Local energies for the three-state quantum Potts model on the complete bipartite graph of 3 + 3 sites

The bonds ⟨ij⟩ are 1–4, 1–5, 1–6, 2–4, 2–5, 2–6, 3–4, 3–5, 3–6. Each site has one of three colours. A bond with equal colours has energy J, and each change of one site's colour has amplitude −h. Enclose the lowest eigenvalue E₀ for
  (a) J = −1; h = 1
  (b) J = 4; h = 1

Bounds are rounded outwards (lower ones down, upper ones up). Percentages come from the rounded numbers as printed.

(a) No off-diagonal element is positive, so by Perron–Frobenius some ground state is nonnegative and has every symmetry. Up to the site permutations (1 4 2 5 3 6) and (1 2), and renaming the colours, the amplitudes (with their weights) are ψ₁ on AAAAAA (3), ψ₂ on AAAAAB (36), ψ₃ on AAAABB (36), ψ₄ on AAAABC (36), ψ₅ on AAABBB (6), ψ₆ on AAABBC (36), ψ₇ on AABAAB (54), ψ₈ on AABAAC (54), ψ₉ on AABABB (54), ψ₁₀ on AABABC (216), ψ₁₁ on AABACC (108), ψ₁₂ on AABBCC (54), ψ₁₃ on ABCABC (36). The weight w counts the configurations that share an amplitude. H is symmetric for the squared norm Σ wψ², and ⟨H⟩ = Σ wψ(Hψ)/Σ wψ². On the amplitudes, H acts as
  (Hψ)₁ = −9ψ₁ − 12ψ₂
  (Hψ)₂ = −ψ₁ − 7ψ₂ − 2ψ₃ − 2ψ₄ − 3ψ₇ − 3ψ₈
  (Hψ)₃ = −2ψ₂ − 3ψ₃ − 2ψ₄ − ψ₅ − ψ₆ − 3ψ₉ − 3ψ₁₁
  (Hψ)₄ = −2ψ₂ − 2ψ₃ − 3ψ₄ − 2ψ₆ − 6ψ₁₀
  (Hψ)₅ = −6ψ₃ − 6ψ₆
  (Hψ)₆ = −ψ₃ − 2ψ₄ − ψ₅ − 2ψ₆ − 3ψ₁₁ − 3ψ₁₂
  (Hψ)₇ = −2ψ₂ − 5ψ₇ − 2ψ₈ − 4ψ₉ − 4ψ₁₀
  (Hψ)₈ = −2ψ₂ − 2ψ₇ − 4ψ₈ − 4ψ₁₀ − 4ψ₁₁
  (Hψ)₉ = −2ψ₃ − 4ψ₇ − 4ψ₉ − 4ψ₁₀ − 2ψ₁₁
  (Hψ)₁₀ = −ψ₄ − ψ₇ − ψ₈ − ψ₉ − 6ψ₁₀ − 2ψ₁₁ − ψ₁₂ − 2ψ₁₃
  (Hψ)₁₁ = −ψ₃ − ψ₆ − 2ψ₈ − ψ₉ − 4ψ₁₀ − 2ψ₁₁ − 3ψ₁₂
  (Hψ)₁₂ = −2ψ₆ − 4ψ₁₀ − 6ψ₁₁ − ψ₁₂
  (Hψ)₁₃ = −12ψ₁₀ − 3ψ₁₃
The row sums are −21, −18, −15, −15, −12, −12, −17, −16, −16, −15, −14, −13, −15, so E₀ ≥ −21 (Gershgorin).

For any positive ψ, the lowest level is a weighted average of the entry-by-entry ratios Hψ/ψ, as the overlap of ψ with that nonnegative ground state shows. So the least ratio is a lower bound (Barta), while ⟨H⟩ is an upper bound. ψ = (6, 4, 3, 3, 2, 2, 3, 3, 3, 2, 2, 2, 2) gives Hψ = (−102, −64, −42, −39, −30, −27, −49, −42, −42, −34, −32, −26, −30), with ratios of about −17, −16, −14, −13, −15, −13.5, −16.33, −14, −14, −17, −16, −13, −15. The least gives E₀ ≥ −17, and ⟨H⟩ = (−1836 − 9216 − 4536 − 4212 − 360 − 1944 − 7938 − 6804 − 6804 − 14688 − 6912 − 2808 − 2160)/(108 + 576 + 324 + 324 + 24 + 144 + 486 + 486 + 486 + 864 + 432 + 216 + 144) ≤ −15.2184.

ψ = (19, 11, 7, 7, 5, 5, 9, 8, 8, 7, 6, 5, 7) gives Hψ = (−303, −175, −109, −109, −72, −69, −143, −124, −122, −105, −91, −79, −105), with ratios of about −15.95, −15.91, −15.57, −15.57, −14.4, −13.8, −15.89, −15.5, −15.25, −15, −15.17, −15.8, −15. The least gives E₀ ≥ −303/19 ≥ −15.9474, and ⟨H⟩ = (−17271 − 69300 − 27468 − 27468 − 2160 − 12420 − 69498 − 53568 − 52704 − 158760 − 58968 − 21330 − 26460)/(1083 + 4356 + 1764 + 1764 + 150 + 900 + 4374 + 3456 + 3456 + 10584 + 3888 + 1350 + 1764) ≤ −15.3610.

Hence −15.9474 ≤ E₀ ≤ −15.3610, a gap of 9.2% of the trial energy's depth below the best unsymmetrized configuration (at −9). Numerically (uncertified) E₀ ≈ −15.3915, so the lower bound has 95% of the slack.

(b) Now
  (Hψ)₁ = 36ψ₁ − 12ψ₂
  (Hψ)₂ = −ψ₁ + 23ψ₂ − 2ψ₃ − 2ψ₄ − 3ψ₇ − 3ψ₈
  (Hψ)₃ = −2ψ₂ + 12ψ₃ − 2ψ₄ − ψ₅ − ψ₆ − 3ψ₉ − 3ψ₁₁
  (Hψ)₄ = −2ψ₂ − 2ψ₃ + 12ψ₄ − 2ψ₆ − 6ψ₁₀
  (Hψ)₅ = −6ψ₃ − 6ψ₆
  (Hψ)₆ = −ψ₃ − 2ψ₄ − ψ₅ − 2ψ₆ − 3ψ₁₁ − 3ψ₁₂
  (Hψ)₇ = −2ψ₂ + 20ψ₇ − 2ψ₈ − 4ψ₉ − 4ψ₁₀
  (Hψ)₈ = −2ψ₂ − 2ψ₇ + 16ψ₈ − 4ψ₁₀ − 4ψ₁₁
  (Hψ)₉ = −2ψ₃ − 4ψ₇ + 16ψ₉ − 4ψ₁₀ − 2ψ₁₁
  (Hψ)₁₀ = −ψ₄ − ψ₇ − ψ₈ − ψ₉ + 9ψ₁₀ − 2ψ₁₁ − ψ₁₂ − 2ψ₁₃
  (Hψ)₁₁ = −ψ₃ − ψ₆ − 2ψ₈ − ψ₉ − 4ψ₁₀ + 8ψ₁₁ − 3ψ₁₂
  (Hψ)₁₂ = −2ψ₆ − 4ψ₁₀ − 6ψ₁₁ + 4ψ₁₂
  (Hψ)₁₃ = −12ψ₁₀ + 12ψ₁₃
The row sums are 24, 12, 0, 0, −12, −12, 8, 4, 4, 0, −4, −8, 0, so E₀ ≥ −12.

ψ = (1, 1, 2, 2, 6, 5, 1, 1, 1, 1, 2, 3, 1) gives Hψ = (24, 8, −2, 2, −42, −37, 8, 0, 0, −5, −7, −14, 0), with ratios of about 24, 8, −1, 1, −7, −7.4, 8, 0, 0, −5, −3.5, −4.67, 0. The least gives E₀ ≥ −37/5 = −7.4, and ⟨H⟩ = (72 + 288 − 144 + 144 − 1512 − 6660 + 432 − 1080 − 1512 − 2268)/(3 + 36 + 144 + 144 + 216 + 900 + 54 + 54 + 54 + 216 + 432 + 486 + 36) = −816/185 ≤ −4.4108.

ψ = (1, 1, 4, 3, 20, 16, 1, 2, 2, 2, 4, 7, 2) gives Hψ = (24, −1, −14, −18, −120, −95, −2, 4, 4, −9, −23, −36, 0), with ratios of about 24, −1, −3.5, −6, −6, −5.94, −2, 2, 2, −4.5, −5.75, −5.14, 0. The least gives E₀ ≥ −6, and ⟨H⟩ = (72 − 36 − 2016 − 1944 − 14400 − 54720 − 108 + 432 + 432 − 3888 − 9936 − 13608)/(3 + 36 + 576 + 324 + 2400 + 9216 + 54 + 216 + 216 + 864 + 1728 + 2646 + 144) ≤ −5.4127.

Hence −6 ≤ E₀ ≤ −5.4127, a gap of 11% of the trial energy's depth below the best unsymmetrized configuration (at 0). Numerically E₀ ≈ −5.5797, so the lower bound has 72% of the slack.